Solvable potentials from below for a sextic single well

(a) A particle on the line has H = −d²/dx² + V with V = x⁶/4 − x/4 (ħ²/2m = 1). E₀ < E₁ < … are its levels. Bound the first levels from below, each by its own solvable potential, and enclose the spacing E₁ − E₀.
(b) As in (a), with V = x⁶/4 − 4x.
(c) As in (a), with V = x⁶/4 − 9x.

Bounds are rounded outwards (lower ones down, upper ones up). Percentages and bounds on E₁ − E₀ come from the rounded numbers as printed.

(a) By the min–max principle, V ≥ V₀ + C everywhere puts each level at least C above the matching level of V₀. The best V₀ can differ for each n.

Level n = 0. The harmonic potential V₀ = 25x²/36 − 25x/108 has levels eₙ = (5/6)(2n + 1) − 25/1296. Since
  V − V₀ + 55/108 = x⁶/4 − 25x²/36 − x/54 + 55/108 = (x − 1)²[(x + 1)²(x²/4 + 1/2) + 1/108] + 5x²/108 ≥ 0
min–max gives E₀ ≥ 1055/1296 − 55/108 = 395/1296.

Level n = 1. The harmonic potential V₀ = x² − x/4 has levels eₙ = (2n + 1) − 1/64. Since
  V − V₀ + 4/5 = x⁶/4 − x² + 4/5 = (x² − 1)²(x²/4 + 3/16) + (5/16)(x² − 7/5)² ≥ 0
min–max gives E₁ ≥ 191/64 − 4/5 = 699/320.

Level n = 2. The harmonic potential V₀ = 16x²/9 − 16x/45 has levels eₙ = (4/3)(2n + 1) − 4/225. Since
  V − V₀ + 565/288 = x⁶/4 − 16x²/9 + 19x/180 + 565/288 = (x + 5/4)²[(1/4)x²(x − 5/4)² + (25/32)(x − 5/4)² + 2317/115200] + (849/25600)(x + 5/6)² ≥ 0
min–max gives E₂ ≥ 1496/225 − 565/288 = 11249/2400.

Upper bounds. The eigenvalues of H on any two-dimensional subspace, its Ritz values, lie above E₀ and E₁ in turn. Take φ = e^(−3x²/4) and the orthogonal χ = xφ. Matrix elements are taken as (g, Hh) = ∫(g′h′ + Vgh). Averaging over the normalized φ², x is Gaussian with mean 0 and variance 1/3, so ⟨x⟩ = 0, ⟨x²⟩ = 1/3, ⟨x³⟩ = 0, ⟨x⁴⟩ = 1/3, ⟨x⁶⟩ = 5/9, ⟨x⁷⟩ = 0 and ⟨x⁸⟩ = 35/27. Then
  (φ, Hφ) = ⟨x⁶/4 + 9x²/4 − x/4⟩ = 5/36 + 3/4 = 8/9
  (φ, Hχ) = ⟨x⁷/4 + 9x³/4 − x²/4 − 3x/2⟩ = −1/12
  (χ, Hχ) = ⟨x⁸/4 + 9x⁴/4 − x³/4 − 3x² + 1⟩ = 35/108 + 3/4 − 1 + 1 = 29/27
  ‖χ‖² = ⟨x²⟩ = 1/3
The Ritz values solve (E − 8/9)(E − 29/9) = 1/48, so E₀ ≤ 37/18 − √((7/6)² + 1/48) = 37/18 − √199/12 < 0.88 and E₁ ≤ 37/18 + √((7/6)² + 1/48) = 37/18 + √199/12 < 3.24.

So 0.30 ≤ E₀ ≤ 0.88 and 2.18 ≤ E₁ ≤ 3.24, which gives 1.30 ≤ E₁ − E₀ ≤ 2.94. Numerically (not certified) the levels are 0.798, 3.069 and 6.416, so the lower bounds 0.30, 2.18 and 4.68 miss by 22%, 39% and 76% of the first spacing.

(b) Level n = 0. The harmonic potential V₀ = 49x²/36 − 98x/27 has levels eₙ = (7/6)(2n + 1) − 196/81. Since
  V − V₀ + 1132/675 = x⁶/4 − 49x²/36 − 10x/27 + 1132/675 = (x − 6/5)²[(1/4)x²(x + 6/5)² + (18/25)(x + 6/5)² + 1262/16875] + (8053/67500)(x − 4/5)² ≥ 0
min–max gives E₀ ≥ −203/162 − 1132/675 = −11867/4050.

Level n = 1. The harmonic potential V₀ = 9x²/4 − 15x/4 has levels eₙ = (3/2)(2n + 1) − 25/16. Since
  V − V₀ + 4339/1458 = x⁶/4 − 9x²/4 − x/4 + 4339/1458 = (x − 4/3)²[(1/4)x²(x + 4/3)² + (8/9)(x + 4/3)² + 3/32] + 23x²/864 ≥ 0
min–max gives E₁ ≥ 47/16 − 4339/1458 = −449/11664.

Level n = 2. With the same comparison to V₀ = 9x²/4 − 15x/4, min–max gives E₂ ≥ 95/16 − 4339/1458 = 34543/11664.

Upper bounds. Take φ = e^(−(x − 1/2)²) and the orthogonal χ = (x − 1/2)φ. Averaging over the normalized φ², x is Gaussian with mean 1/2 and variance 1/4, so ⟨x⟩ = 1/2, ⟨x²⟩ = 1/2, ⟨x³⟩ = 1/2, ⟨x⁴⟩ = 5/8, ⟨x⁶⟩ = 19/16, ⟨x⁷⟩ = 29/16 and ⟨x⁸⟩ = 191/64. Then
  (φ, Hφ) = ⟨x⁶/4 + 4x² − 8x + 1⟩ = 19/64 + 2 − 4 + 1 = −45/64
  (φ, Hχ) = ⟨x⁷/4 − x⁶/8 + 4x³ − 10x² + 3x + 1/2⟩ = 29/64 − 19/128 + 2 − 5 + 3/2 + 1/2 = −89/128
  (χ, Hχ) = ⟨x⁸/4 − x⁷/4 + x⁶/16 + 4x⁴ − 12x³ + 6x² + x + 1/4⟩ = 191/256 − 29/64 + 19/256 + 5/2 − 6 + 3 + 1/2 + 1/4 = 79/128
  ‖χ‖² = ⟨x² − x + 1/4⟩ = 1/2 − 1/2 + 1/4 = 1/4
The Ritz values solve (E + 45/64)(E − 79/32) = 7921/4096, so E₀ ≤ 113/128 − √((203/128)² + 7921/4096) < −1.22 and E₁ ≤ 113/128 + √((203/128)² + 7921/4096) < 3.00.

So −2.94 ≤ E₀ ≤ −1.22 and −0.04 ≤ E₁ ≤ 3.00, which gives 1.18 ≤ E₁ − E₀ ≤ 5.94. Numerically (not certified) the levels are −1.443, 2.663 and 6.399, so the lower bounds −2.94, −0.04 and 2.96 miss by 36%, 66% and 84% of the first spacing.

(c) Level n = 0. The harmonic potential V₀ = 49x²/16 − 245x/32 has levels eₙ = (7/4)(2n + 1) − 1225/256. Since
  V − V₀ + 19/3 = x⁶/4 − 49x²/16 − 43x/32 + 19/3 = (x − 3/2)²[(x + 3/2)²(x²/4 + 9/8) + 421/6752] + (9075/13504)(x − 142/165)² ≥ 0
min–max gives E₀ ≥ −777/256 − 19/3 = −7195/768.

Level n = 1. The harmonic potential V₀ = 49x²/16 − 245x/32 has levels eₙ = (7/4)(2n + 1) − 1225/256. Since
  V − V₀ + 429/64 = x⁶/4 − 49x²/16 − 43x/32 + 429/64 = (x − 3/2)²[(x + 3/2)²(x²/4 + 9/8) + 43/96] + 55x²/192 ≥ 0
min–max gives E₁ ≥ 119/256 − 429/64 = −1597/256.

Level n = 2. The harmonic potential V₀ = 49x²/16 − 245x/32 has levels eₙ = (7/4)(2n + 1) − 1225/256. Since
  V − V₀ + 13/2 = x⁶/4 − 49x²/16 − 43x/32 + 13/2 = (x − 3/2)²[(x + 3/2)²(x²/4 + 9/8) + 1143/3616] + (3025/7232)(x − 26/55)² ≥ 0
min–max gives E₂ ≥ 1015/256 − 13/2 = −649/256.

Upper bounds. Take φ = e^(−3(x − 1)²/2) and the orthogonal χ = (x − 1)φ. Averaging over the normalized φ², x is Gaussian with mean 1 and variance 1/6, so ⟨x⟩ = 1, ⟨x²⟩ = 7/6, ⟨x³⟩ = 3/2, ⟨x⁴⟩ = 25/12, ⟨x⁶⟩ = 347/72, ⟨x⁷⟩ = 569/72 and ⟨x⁸⟩ = 5843/432. Then
  (φ, Hφ) = ⟨x⁶/4 + 9x² − 27x + 9⟩ = 347/288 + 21/2 − 27 + 9 = −1813/288
  (φ, Hχ) = ⟨x⁷/4 − x⁶/4 + 9x³ − 36x² + 33x − 6⟩ = 569/288 − 347/288 + 27/2 − 42 + 33 − 6 = −35/48
  (χ, Hχ) = ⟨x⁸/4 − x⁷/2 + x⁶/4 + 9x⁴ − 45x³ + 66x² − 33x + 4⟩ = 5843/1728 − 569/144 + 347/288 + 75/4 − 135/2 + 77 − 33 + 4 = −199/1728
  ‖χ‖² = ⟨x² − 2x + 1⟩ = 7/6 − 2 + 1 = 1/6
The Ritz values solve (E + 1813/288)(E + 199/288) = 1225/384, so E₀ ≤ −1963/288 < −6.8 and E₁ ≤ −49/288 < −0.1.

So −9.4 ≤ E₀ ≤ −6.8 and −6.3 ≤ E₁ ≤ −0.1, which gives 0.5 ≤ E₁ − E₀ ≤ 9.3. Numerically (not certified) the levels are −6.97, −0.52 and 5.02, so the lower bounds −9.4, −6.3 and −2.6 miss by 38%, 90% and 118% of the first spacing.